Freezing one spin at a time: a lower bound for a C₁₄H₁₄ dication with one hexagon in the Hubbard model

The neutral parent is C₁₄H₁₄, with the SMILES C=CC(=C)C1=C(C=C)C(=C)C=CC1=C. Its 14 carbons, numbered in that order, have one π orbital each, and the 14 bonds are 1–2–3–4, 5–6–7–8, 9–10, 11–12–13–14, 3–5, 5–13, 6–9 and 9–11. The Hamiltonian is H = −t Σ hᵢⱼ + U Σ nᵢ↑nᵢ↓, where hᵢⱼ = Σσ (c†ᵢσ cⱼσ + h.c.) hops along a bond. Here t = 1 and U = 3, so energies are in units of t.

We bound E₀, the lowest energy of this finite lattice model with 12 π electrons, from below using only 14×14 matrices.

Bounds are rounded outwards (lower ones down, upper ones up), unless marked “about”. Gaps and percentages come from the printed numbers.

The Hückel levels are ±2.393, ±1.788, ±1.553, ±1.275, ±0.813, ±0.558 and ±0.260, so 12 free electrons close a shell below a gap of 0.298. Minimizing the one-body part and the interaction separately gives about −16.76. From above, the best determinant found, which breaks spin symmetry with |n↑ − n↓| up to 0.78, gives −9.600 and a matrix-product state of bond dimension 200 gives E₀ ≤ −11.095, a correlation energy of 1.495.

Every multiplet has a state with six electrons of each spin. Write H = H↑ + H↓, where H↑ has the up spins' one-body terms and half of the interaction. The down electrons don't move in H↑ (a Falicov–Kimball model), so its minimum is found by freezing them on six atoms, raising those by 1.5, and filling the lowest six levels. H↓ has the same minimum. There are 3,003 patterns, and all were bounded in interval arithmetic in 0.3 s. These are the lowest eight and the highest two. A bond is cut if just one of its ends holds a frozen electron.

frozen on | equivalent patterns | bonds cut | moving electrons there | energy ≥
{2, 4, 5, 8, 10, 14} | 1 | 9 | 0.96 | −6.1300
{2, 4, 6, 8, 10, 14} | 1 | 9 | 0.97 | −6.1233
{1, 6, 8, 10, 11, 14} | 1 | 9 | 0.95 | −6.1201
{4, 6, 8, 10, 11, 14} | 1 | 9 | 0.97 | −6.1172
{4, 5, 6, 8, 10, 14} | 1 | 8 | 1.02 | −6.1130
{2, 4, 8, 10, 11, 14} | 1 | 8 | 0.95 | −6.1090
{4, 5, 8, 10, 12, 14} | 1 | 9 | 0.99 | −6.1039
{2, 4, 8, 10, 12, 14} | 1 | 8 | 0.96 | −6.1026
{1, 2, 9, 11, 12, 13} | 1 | 5 | 1.14 | −5.1004
{1, 2, 3, 9, 11, 12} | 1 | 5 | 1.30 | −5.0939

With {2, 4, 5, 8, 10, 14} frozen, the filled levels are −2.110, −1.401, −1.311, −0.870, −0.344 and −0.094, and the next is 0.689. Before rounding, the filled levels add up to the table's first energy, so E₀ ≥ 2×(−6.1300) = −12.2600. That closes 79% of the distance from −16.76 to the upper bound and leaves 78% of the correlation energy.

Nothing yet makes the frozen and the moving electrons share one density, as the two spins do at Sᶻ = 0 in any multiplet. Adding Σ wᵢ(nᵢ↑ − nᵢ↓) to H↑ and subtracting it from H↓ leaves H unchanged, and keeps the halves mirror images. A moving electron now pays wᵢ and a frozen one −wᵢ. The table gives densities per spin and atom for the pattern above, each rounded on its own, and tuned values of w, with w₁ = 0.

atom | frozen | moving | trial state | w
1 | 0 | 0.83 | 0.46 | 0
2 | 1 | 0.24 | 0.48 | 0.06
3 | 0 | 0.72 | 0.42 | 0.07
4 | 1 | 0.13 | 0.41 | −0.07
5 | 1 | 0.24 | 0.41 | 0.04
6 | 0 | 0.49 | 0.40 | 0.05
7 | 0 | 0.68 | 0.44 | 0.06
8 | 1 | 0.15 | 0.43 | −0.02
9 | 0 | 0.59 | 0.43 | 0.09
10 | 1 | 0.10 | 0.39 | −0.08
11 | 0 | 0.56 | 0.45 | 0.05
12 | 0 | 0.52 | 0.45 | 0.05
13 | 0 | 0.65 | 0.43 | 0.09
14 | 1 | 0.11 | 0.40 | −0.09

lowest patterns now | bonds cut | filled levels' sum ≥ | Σw over the pattern | energy ≥
{2, 5, 7, 8, 9, 12} | 11 | −5.5268 | 0.28 | −5.8068
{1, 3, 4, 6, 8, 13} | 10 | −5.6865 | 0.12 | −5.8065
{1, 3, 4, 6, 11, 13} | 11 | −5.6160 | 0.19 | −5.8060
{1, 2, 4, 7, 9, 12} | 9 | −5.6149 | 0.19 | −5.8049
{2, 7, 9, 10, 12, 14} | 9 | −5.7142 | 0.09 | −5.8042
{1, 5, 7, 8, 9, 12} | 10 | −5.5839 | 0.22 | −5.8039

So E₀ ≥ 2×(−5.8068) = −11.6136, and the gap shrinks by 55%, to 35% of the correlation energy. For other U and electron numbers N the same steps give:

U | N | a lowest pattern at w = 0 | bonds cut | E₀ ≥ | with tuned w | E₀ ≤ (determinant)
−4 | 12 | {2, 4, 5, 7, 9, 12} | 13 | −32.698 | −32.586 | −30.071
0.5 | 12 | {4, 5, 6, 8, 10, 14} | 8 | −15.758 | −15.540 | −15.433
2 | 12 | {4, 5, 6, 8, 10, 14} | 8 | −13.382 | −12.851 | −11.646
4 | 12 | {2, 4, 5, 8, 10, 14} | 9 | −11.412 | −10.685 | −8.124
8 | 12 | {1, 3, 4, 8, 10, 11} | 7 | −9.537 | −8.718 | −5.497
16 | 12 | {1, 2, 4, 8, 10, 11} | 6 | −8.383 | −7.666 | −4.441
3 | 10 | {1, 4, 8, 10, 14} | 5 | −13.476 | −12.355 | −10.412
3 | 14 | {1, 3, 6, 8, 10, 11, 13} | 14 | −10.471 | −10.471 | −8.106